N–D stretches of methylhydrazine, deuterated, with 2 quanta

In methylhydrazine (SMILES CNN), with the dihedral C–N–N–(lone pair) near 65°, take 2 N–D bonds that share their N atom (with D in place of H), namely those of the ND₂ group, and no other motion. With Δrᵢ a bond's extension and Morse parameters a = (2.19, 2.18) Å⁻¹, let xᵢ = aᵢΔrᵢ ∈ ℝ, pᵢ = −i∂/∂xᵢ and yᵢ = 1 − exp(−xᵢ). Masses, angles and B3LYP/def2-SVP force constants, rounded, give in cm⁻¹

H = 45.9p₁² + 45.5p₂² − 2.46p₁p₂ + 35100y₁² + 35200y₂² − 260y₁y₂.

With eigenvalues E₀ ≤ E₁ ≤ … counted by multiplicity, enclose the cluster E₃ to E₅, in which the bonds share 2 quanta. All claims are about this model, not about experiment.

Bounds, including derived ones and the highest Ritz value, are rounded outwards (lower ones down, upper ones up), and the fraction paid for each cross term is rounded up. Percentages come from the printed numbers.

Uncoupled, the Morse levels are 2538.574(v + ½) − 45.9(v + ½)² for bond 1 and 2531.087(v + ½) − 45.5(v + ½)² for bond 2. In products of those states the cluster's diagonal energies are 7313.3 for |20⟩; 7398.1 for |11⟩; 7300.7 for |02⟩. Moving one quantum gives elements such as ⟨20|H|11⟩ = −50.4; for harmonic bonds 1 and 2 with a single quantum it would be −1.23·27.73 − 130/27.73 = −38.8, where 27.73 is the geometric mean of √(35100/45.9) and √(35200/45.5). The eigenvalues of this block are the usual local-mode estimate, and are not bounds.

To count levels, pay for each cross term out of its two squares (2|ab| ≤ a² + b²). That leaves 0.973 of the pᵢ² terms and 0.996 of the yᵢ² terms, so H is at least a sum of Morse oscillators with levels 2499.056(v + ½) − 44.6607(v + ½)² for bond 1 and 2491.685(v + ½) − 44.2715(v + ½)² for bond 2. It gives E₃ ≥ 7190.8, which is 74.9 too low. But it has just 6 states with at most 2 quanta, and the lowest of the others, |03⟩, proves E₆ ≥ 9416.9.

That is 1980 above the highest Ritz value in those 6 products, 7437.06, so Temple's inequality, with that Ritz vector's variance, gives E₅ ≥ 7435.57. For the other levels it would divide by spacings inside the cluster. Lehmann's method needs only the outer gap: if (H − λ)(H − 9416.9) is negative on a j-dimensional space, then E_(6−j) > λ. The table gives the distance between Lehmann's and Ritz's bounds before rounding (but with their floating-point margins), for three levels and for the widest in the cluster, which is also given relative to the cluster's spread of 171.

quanta in the basis | functions | E₀ | E₃ | E₅ | widest | widest/spread | time
≤ 2 | 6 | 0.0086 | 1.2 | 1.5 | 1.5 | 0.88% | 20 ms
≤ 4 | 15 | 4.1×10⁻⁵ | 0.19 | 0.078 | 0.19 | 0.11% | 30 ms
≤ 6 | 28 | 4.5×10⁻⁷ | 0.0019 | 0.00082 | 0.0019 | 0.0011% | 30 ms
≤ 8 | 45 | 4.5×10⁻⁸ | 2.9×10⁻⁵ | 1.6×10⁻⁵ | 2.9×10⁻⁵ | 1.7×10⁻⁵% | 40 ms

The best enclosures are 2511.72902 ≤ E₀ ≤ 2511.72903 and the following. The last column is the Ritz state's weight on products with all quanta in one bond, uncertified.

level | enclosure | block's eigenvalue | which is | weight
E₃ | [7265.69370, 7265.69374] | 7266.198 | too high | 0.78
E₄ | [7308.43847, 7308.43850] | 7308.995 | too high | 0.99
E₅ | [7436.38631, 7436.38634] | 7436.926 | too high | 0.23

The same calculation encloses the lower clusters. The lowest 2 levels of a cluster span [73.730, 73.731] with 1 quantum and [42.744, 42.745] with 2. So for these N–D bonds the span provably shrinks from 1 to 2 quanta.

Gaps and ratios use the printed bounds unless stated. Intermediate decimals and uncertified values are each rounded from full precision.